Hydrogen in a hard sphere with an electric field and a magnetic field

In atomic units and without spin, H = ½(p + A)² − 1/r + 0.09z, with A = 0.45(−y, x, 0), in the continuum ball r < 4, with ψ = 0 at its wall. Enclose E, the lowest level with L_z = 0. Levels are counted within that sector.

Bounds are rounded outwards (lower ones and floors down, upper ones up). Gaps come from the printed numbers.

Split off U = 0.09z + 0.10125(x² + y²), which is at least −0.36 in the ball. The rest, including 0.45L_z, separates, and local energies bound its first levels:
level | orbital | at least | with U = −0.36
1 | 1s | −0.4833 | −0.8433
2 | 2p | 0.1435 | −0.2165
3 | 2s | 0.4202 | 0.0602
4 | 3d | 0.6213 | 0.2613
5 | 4f | 1.1430 | 0.7830

Try f = (4 − r)Y(0, 0), where Y(ℓ, m) are normalized spherical harmonics with Condon–Shortley signs.
  zY(0, 0) = r[(√3/3)Y(1, 0)], and ⟨r⟩ = 2.
  (x² + y²)Y(0, 0) = r²[(2/3)Y(0, 0) − (2√5/15)Y(2, 0)], and ⟨r²⟩ = 32/7.
With ⟨½p²⟩ = 5/16 and ⟨1/r⟩ = 5/8, E ≤ 0.3125 − 0.625 + 54/175 ≤ −0.0039, and the variance is 0.3849. Temple's bound E ≥ ⟨H⟩ − variance/(ρ − ⟨H⟩) needs a floor ρ under level 2 but above ⟨H⟩, and −0.2165 is too low.

To raise it, replace U by sU − 0.36(1 − s), so that every level rises with s. A floor ρ for one level then stays valid at larger s. There, each negative root of (H − ρ)v = μ(H − ρ)²v in a basis gives a floor ρ + 1/μ for one of the levels below (Lehmann). With 105 polynomials, and each s chosen beforehand from their Ritz values:
s | floor used | new floors, from level 1 | seconds, given the matrices
0.65 | 0.7830 for level 5 | −0.5245, 0.1217, 0.4893, 0.7360 | 0.005
1 | 0.7360 for level 4 | −0.3622, 0.2800, 0.6962 | 0.006
With ρ = 0.2800 as the floor for level 2, the single function f gives E ≥ −0.00393 − 0.3849/0.2839 ≥ −1.4. Four orthogonal functions, each normalized, do better:
function | row of H | row of H² | coefficient
(4 − r)Y(0, 0) | −0.004, 0.535, 0.111, −0.167 | 0.3849, 0.4396, 0.0721, −0.2687 | 10
(4 − r)(r − 2)Y(0, 0) | 0.535, 0.797, 0.073, −0.176 | 0.4396, 1.9623, 0.1875, −0.5795 | −3
r(4 − r)Y(1, 0) | 0.111, 0.073, 0.489, 0.120 | 0.0721, 0.1875, 0.5809, 0.1633 | −1
r²(4 − r)Y(2, 0) | −0.167, −0.176, 0.120, 1.143 | −0.2687, −0.5795, 0.1633, 2.2051 | 1
That mixture has ⟨H⟩ ≈ −28.001/111 ≈ −0.252, ⟨H²⟩ ≈ 30.0201/111 ≈ 0.2705 and variance 0.207, so −0.65 ≤ E ≤ −0.25.

Lehmann's lower bound is Temple's for the best mixture. Here it and Ritz's upper bound use polynomials in r, x, y and z that vanish at the wall, and Δ ≈ 0.642 is the distance to level 2.
degree | functions | Lehmann from −0.2165 | Lehmann from 0.2800 | Ritz | gap/Δ | seconds, given the matrices
1 | 1 | no bound | −1.4 | 0.0 | 2.2 | 0.004
2 | 3 | −4.5 | −0.66 | −0.27 | 0.61 | 0.003
3 | 6 | −0.77 | −0.439 | −0.353 | 0.13 | 0.003
4 | 10 | −0.390 | −0.3664 | −0.3616 | 0.0075 | 0.003
5 | 15 | −0.3637 | −0.36231 | −0.36210 | 3.3e-4 | 0.003
7 | 28 | −0.362158 | −0.3621348 | −0.3621294 | 8.4e-6 | 0.003
9 | 45 | −0.362129774 | −0.362129715 | −0.362129697 | 2.8e-8 | 0.004

The best function has ⟨z⟩ ≈ −0.185 (f has 0) and ⟨x² + y²⟩ ≈ 1.12 (f has 3.05), and its largest weights are 0.9831 on Y(0, 0), 0.0119 on Y(1, 0), 0.0048 on Y(2, 0), 1.6e-4 on Y(3, 0) and 2.9e-5 on Y(4, 0) (uncertified).

Scaling the applied fields:
factor | steps in s | level 2's floor before | after | lower | upper
0.1 | 0 | 0.1075 | 0.1075 | −0.481833 | −0.481832
0.3 | 1 | 0.0355 | 0.1582 | −0.470584 | −0.470583
0.7 | 2 | −0.1085 | 0.2171 | −0.419166 | −0.419165
1 | 2 | −0.2165 | 0.2800 | −0.362130 | −0.362129
1.3 | 3 | −0.3245 | 0.3508 | −0.294835 | −0.294833